Density-matrix bounds for silyldiazene (H₃SiNNH) as it twists about N1–N2, (6e, 6o)

The model geometry is Cs, with these bond lengths in Å: N1–N2 1.24; Si–N2 1.81; N1–H1 1.04; Si–H2, Si–H4 1.49; Si–H3 1.49. Angles: N1–N2–Si 117°, H3–Si–N2 114°, H2–Si–N2 106°, H1–N1–N2 108°. Dihedrals: H2–Si–N2–N1 −122°, N1–N2–Si–H3 0°, H1–N1–N2–Si 180°. From there the two halves turn rigidly about N1–N2, until the dihedral H1–N1–N2–Si is θ = 0°, 30°, 60°, 90°, 120°, 150° and 180°. At each point H is the Coulomb Hamiltonian of 6 electrons in the 6 natural orbitals of a singlet CASSCF/cc-pVDZ solution, with 13 inner orbitals kept full. This finite model is defined by its integrals in double precision, and its lower bounds say nothing about the continuum.

Orbitals at 180° (main atomic weights):
1: σ(Si–H4); H4 1s 53%, Si 3p 32%
2: σ(N1–N2); N1 2p 45%, N2 2p 44%
3: π(N1–N2); N1 2p 49%, N2 2p 49%
4: π*(N1–N2); N1 2p 50%, N2 2p 49%
5: σ*(N1–N2); N1 2p 34%, N2 2p 32%, N2 2s 16%
6: σ*(Si–H4); H4 1s 40%, Si 3p 30%

E(θ) is H's lowest singlet eigenvalue, in millihartree (mEh) from −400.101 hartree. The correlation energy will mean its depth below the restricted Hartree–Fock solution of H that is reached from Φ, the closed-shell determinant of these orbitals with most weight in that state. How do the lower bounds hold up along this path, and do MP2 or coupled cluster fall below them?

Energy bounds are rounded outwards (lower ones down, upper ones up), and MP2, CCSD and CCSD(T) energies towards E. The bounds' gaps, and the percentages that follow, come from the printed numbers.

⟨H⟩ is linear in the one- and two-electron density matrices (the moments), so its minimum under conditions that every state obeys is a lower bound, here certified in interval arithmetic. The minimizing moments are called the optimum. With annihilators a, occupations n = a†a and their total N, ⟨B†B⟩ ≥ 0 for any linear combination B of monomials aa (D), a†a† (Q) or a†a (G). For aaa (T1) or a†aa (T2), the three-electron terms cancel in ⟨B†B + BB†⟩ ≥ 0. The moments are spin-invariant, and obey the sum rules ⟨X(N − 6)⟩ = ⟨XS_z⟩ = 0 for X = 1 or a†a.

Full CI gives the trial state Ψ, which is numerically exact, so the gaps below are the lower bounds' own slack.
θ | natural occupations | weight of Φ | correlation energy | E ≤
0° | 1.98 1.98 1.92 0.08 0.02 0.02 | 0.94 | 91.7 | −79.531
30° | 1.98 1.98 1.91 0.09 0.02 0.02 | 0.94 | 92.5 | −70.742
60° | 1.98 1.98 1.91 0.09 0.02 0.02 | 0.93 | 94.1 | −45.639
90° | 1.98 1.98 1.91 0.09 0.02 0.02 | 0.94 | 92.4 | −18.404
120° | 1.98 1.98 1.91 0.09 0.02 0.02 | 0.93 | 93.7 | −48.919
150° | 1.98 1.98 1.92 0.08 0.02 0.02 | 0.94 | 92.4 | −80.450
180° | 1.98 1.98 1.92 0.08 0.02 0.02 | 0.94 | 91.9 | −92.020

Lower bounds, with each gap as a share of the correlation energy:
θ | DQ | DQG | DQG+T1 | DQG+T1+T2
0° | −254.0 (190%) | −81.91 (2.6%) | −80.430 (0.98%) | −79.589 (0.063%)
30° | −245.5 (189%) | −73.23 (2.7%) | −71.655 (0.99%) | −70.799 (0.062%)
60° | −219.4 (185%) | −48.34 (2.9%) | −46.555 (0.97%) | −45.690 (0.054%)
90° | −188.7 (184%) | −20.99 (2.8%) | −19.268 (0.94%) | −18.445 (0.044%)
120° | −223.0 (186%) | −51.43 (2.7%) | −49.791 (0.93%) | −48.971 (0.055%)
150° | −256.8 (191%) | −82.83 (2.6%) | −81.352 (0.98%) | −80.509 (0.064%)
180° | −269.6 (193%) | −94.38 (2.6%) | −92.943 (1.0%) | −92.082 (0.067%)
mean seconds | 0.06 | 0.1 | 0.2 | 1.3

Next is the DQG optimum, uncertified. An eigenvalue is the least value of a condition's mean square over B with coefficients of norm 1 (– if above −10⁻⁵).
θ | DQG gap | largest difference from Ψ's occupations | T1 eigenvalue | T2 eigenvalue | gap closed by T1
0° | 2.379 | 0.0062 | −0.0027 | −0.0043 | 62%
30° | 2.488 | 0.0065 | −0.0028 | −0.0043 | 63%
60° | 2.701 | 0.0071 | −0.0034 | −0.0051 | 66%
90° | 2.586 | 0.0065 | −0.0042 | −0.0061 | 67%
120° | 2.511 | 0.0068 | −0.0032 | −0.0054 | 65%
150° | 2.38 | 0.0063 | −0.0025 | −0.0045 | 62%
180° | 2.36 | 0.0062 | −0.0025 | −0.0041 | 61%

At 60°, where the DQG gap is largest in mEh, Ψ has the leading weights |222000⟩ 0.934, |220200⟩ 0.040, |211110⟩ 0.0094 (digits are occupations of that point's natural orbitals, in order). The DQG optimum violates T1, for example on orbitals 3 [π(N1–N2)], 4 [π*(N1–N2)] and 5 [σ*(N1–N2)]. Take B₁ = a₅↑a₄↑a₃↓ and B₂ = a₅↓a₄↑a₃↑ (braces are anticommutators).
rounded mean of | Ψ | DQG
{B₁†, B₁} = n₃↓n₄↑n₅↑ + (1−n₃↓)(1−n₄↑)(1−n₅↑) = 1 − n₃↓ − n₄↑ − n₅↑ + n₃↓n₄↑ + n₃↓n₅↑ + n₄↑n₅↑ | 0.0032 | 0.0015
{B₂†, B₂} = n₃↑n₄↑n₅↓ + (1−n₃↑)(1−n₄↑)(1−n₅↓) | 0.0010 | 0.0005
{B₁†, B₂} = [n₄↑ + (1−n₄↑)]a†₃↓a†₅↑a₅↓a₃↑ = a†₃↓a†₅↑a₅↓a₃↑ | 0.0016 | 0.0020
In the last column the cross term's size exceeds the Cauchy–Schwarz limit √(0.0015×0.0005) = 0.0009. For B = B₁ − B₂, ⟨B†B + BB†⟩ = 0.0015 + 0.0005 − 2×0.0020 = −0.0020, against 0.0010 in Ψ. Alone, this 2×2 block gives E ≥ −48.28, closing 2.2% of the gap.

That optimum also violates T2, for example on orbitals 2 [σ(N1–N2)], 3 [π(N1–N2)], 4 [π*(N1–N2)] and 5 [σ*(N1–N2)]. Take B₁ = a†₄↓a₅↑a₄↑ and B₂ = a†₂↓a₄↑a₃↑.
rounded mean of | Ψ | DQG
{B₁†, B₁} = n₄↑(1−n₄↓)n₅↑ + (1−n₄↑)n₄↓(1−n₅↑) = n₄↓ − n₄↑n₄↓ + n₄↑n₅↑ − n₄↓n₅↑ | 0.0034 | 0.0029
{B₂†, B₂} = (1−n₂↓)n₃↑n₄↑ + n₂↓(1−n₃↑)(1−n₄↑) | 0.0005 | −0.0001
{B₁†, B₂} = −[n₄↑ + (1−n₄↑)]a†₂↓a†₅↑a₄↓a₃↑ = −a†₂↓a†₅↑a₄↓a₃↑ | −0.0009 | −0.0014
The last column's −0.0001 for B₂ is already impossible, and the cross term makes it worse. For B = B₁ + 2B₂, ⟨B†B + BB†⟩ = 0.0029 − 4×0.0001 − 4×0.0014 = −0.0031, against 0.0018 in Ψ. Alone, this 2×2 block gives E ≥ −48.32, closing 0.7% of the gap.

At 90°, Ψ has the leading weights |222000⟩ 0.935, |220200⟩ 0.039, |211110⟩ 0.0089. The DQG optimum violates T1, for example on orbitals 3 [π(N1–N2)], 4 [π*(N1–N2)] and 5 [σ*(N1–N2)]. Take B₁ = a₅↑a₄↑a₃↓ and B₂ = a₅↓a₄↑a₃↑.
rounded mean of | Ψ | DQG
{B₁†, B₁} = n₃↓n₄↑n₅↑ + (1−n₃↓)(1−n₄↑)(1−n₅↑) = 1 − n₃↓ − n₄↑ − n₅↑ + n₃↓n₄↑ + n₃↓n₅↑ + n₄↑n₅↑ | 0.0033 | 0.0016
{B₂†, B₂} = n₃↑n₄↑n₅↓ + (1−n₃↑)(1−n₄↑)(1−n₅↓) | 0.0008 | 0.0002
{B₁†, B₂} = [n₄↑ + (1−n₄↑)]a†₃↓a†₅↑a₅↓a₃↑ = a†₃↓a†₅↑a₅↓a₃↑ | 0.0015 | 0.0018
In the last column the cross term's size exceeds the Cauchy–Schwarz limit √(0.0016×0.0002) = 0.0006. For B = B₁ − B₂, ⟨B†B + BB†⟩ = 0.0016 + 0.0002 − 2×0.0018 = −0.0018, against 0.0011 in Ψ. Alone, this 2×2 block, the better of two tried, gives E ≥ −20.94, closing 1.9% of the gap.

At 180°, Ψ has the leading weights |222000⟩ 0.940, |220200⟩ 0.034, |211110⟩ 0.011. The DQG optimum violates T1, for example on orbitals 3 [π(N1–N2)], 4 [π*(N1–N2)] and 5 [σ*(N1–N2)]. Take B₁ = a₅↑a₄↑a₃↓ and B₂ = a₅↓a₄↑a₃↑.
rounded mean of | Ψ | DQG
{B₁†, B₁} = n₃↓n₄↑n₅↑ + (1−n₃↓)(1−n₄↑)(1−n₅↑) = 1 − n₃↓ − n₄↑ − n₅↑ + n₃↓n₄↑ + n₃↓n₅↑ + n₄↑n₅↑ | 0.0035 | 0.0020
{B₂†, B₂} = n₃↑n₄↑n₅↓ + (1−n₃↑)(1−n₄↑)(1−n₅↓) | 0.0010 | 0.0005
{B₁†, B₂} = [n₄↑ + (1−n₄↑)]a†₃↓a†₅↑a₅↓a₃↑ = a†₃↓a†₅↑a₅↓a₃↑ | 0.0017 | 0.0020
In the last column the cross term's size exceeds the Cauchy–Schwarz limit √(0.0020×0.0005) = 0.0010. For B = B₁ − B₂, ⟨B†B + BB†⟩ = 0.0020 + 0.0005 − 2×0.0020 = −0.0015, against 0.0011 in Ψ. Alone, this 2×2 block gives E ≥ −94.34, closing 1.7% of the gap.

That optimum also violates T2, for example on orbitals 2 [σ(N1–N2)], 3 [π(N1–N2)] and 4 [π*(N1–N2)]. Take B₁ = a†₂↓a₄↓a₃↑ and B₂ = a†₂↑a₄↑a₃↑.
rounded mean of | Ψ | DQG
{B₁†, B₁} = (1−n₂↓)n₃↑n₄↓ + n₂↓(1−n₃↑)(1−n₄↓) = n₂↓ − n₂↓n₃↑ − n₂↓n₄↓ + n₃↑n₄↓ | 0.0039 | 0.0022
{B₂†, B₂} = (1−n₂↑)n₃↑n₄↑ + n₂↑(1−n₃↑)(1−n₄↑) | 0.0013 | 0.0005
{B₁†, B₂} = −[n₃↑ + (1−n₃↑)]a†₂↑a†₄↓a₄↑a₂↓ = −a†₂↑a†₄↓a₄↑a₂↓ | −0.0017 | −0.0019
In the last column the cross term's size exceeds the Cauchy–Schwarz limit √(0.0022×0.0005) = 0.0010. For B = B₁ + B₂, ⟨B†B + BB†⟩ = 0.0022 + 0.0005 − 2×0.0019 = −0.0011, against 0.0018 in Ψ. Alone, this 2×2 block gives E ≥ −94.35, closing 1.3% of the gap.

MP2, CCSD (iterated from the CISD amplitudes) and CCSD(T) are floating-point values for the same H, on the restricted Hartree–Fock solution that Φ relaxes to.
θ | HOMO–LUMO gap (hartree) | MP2 | CCSD | CCSD(T)
0° | 0.72 | −59.6 | −79.14 | −79.17
30° | 0.71 | −50.4 | −70.34 | −70.37
60° | 0.69 | −24.2 | −45.20 | −45.26
90° | 0.70 | 2.6 | −17.90 | −18.03
120° | 0.68 | −27.7 | −48.49 | −48.53
150° | 0.71 | −60.4 | −80.05 | −80.07
180° | 0.72 | −72.3 | −91.62 | −91.65
All the values shown lie above the upper bounds, and so above E.

One point's lower bound and another's upper bound enclose E(90°) − E(180°), which the trial energies put at 73.616.
conditions | at least | at most | width over that
DQG | −20.99 − (−92.020) = 71.03 | −18.404 − (−94.38) = 75.976 | 6.7%
DQG+T1 | −19.268 − (−92.020) = 72.752 | −18.404 − (−92.943) = 74.539 | 2.4%
DQG+T1+T2 | −18.445 − (−92.020) = 73.575 | −18.404 − (−92.082) = 73.678 | 0.14%
DQG proves that 180° is the lowest of these points in this orbital space, whereas DQ cannot rule out 0°, 30°, 60°, 90°, 120° or 150°.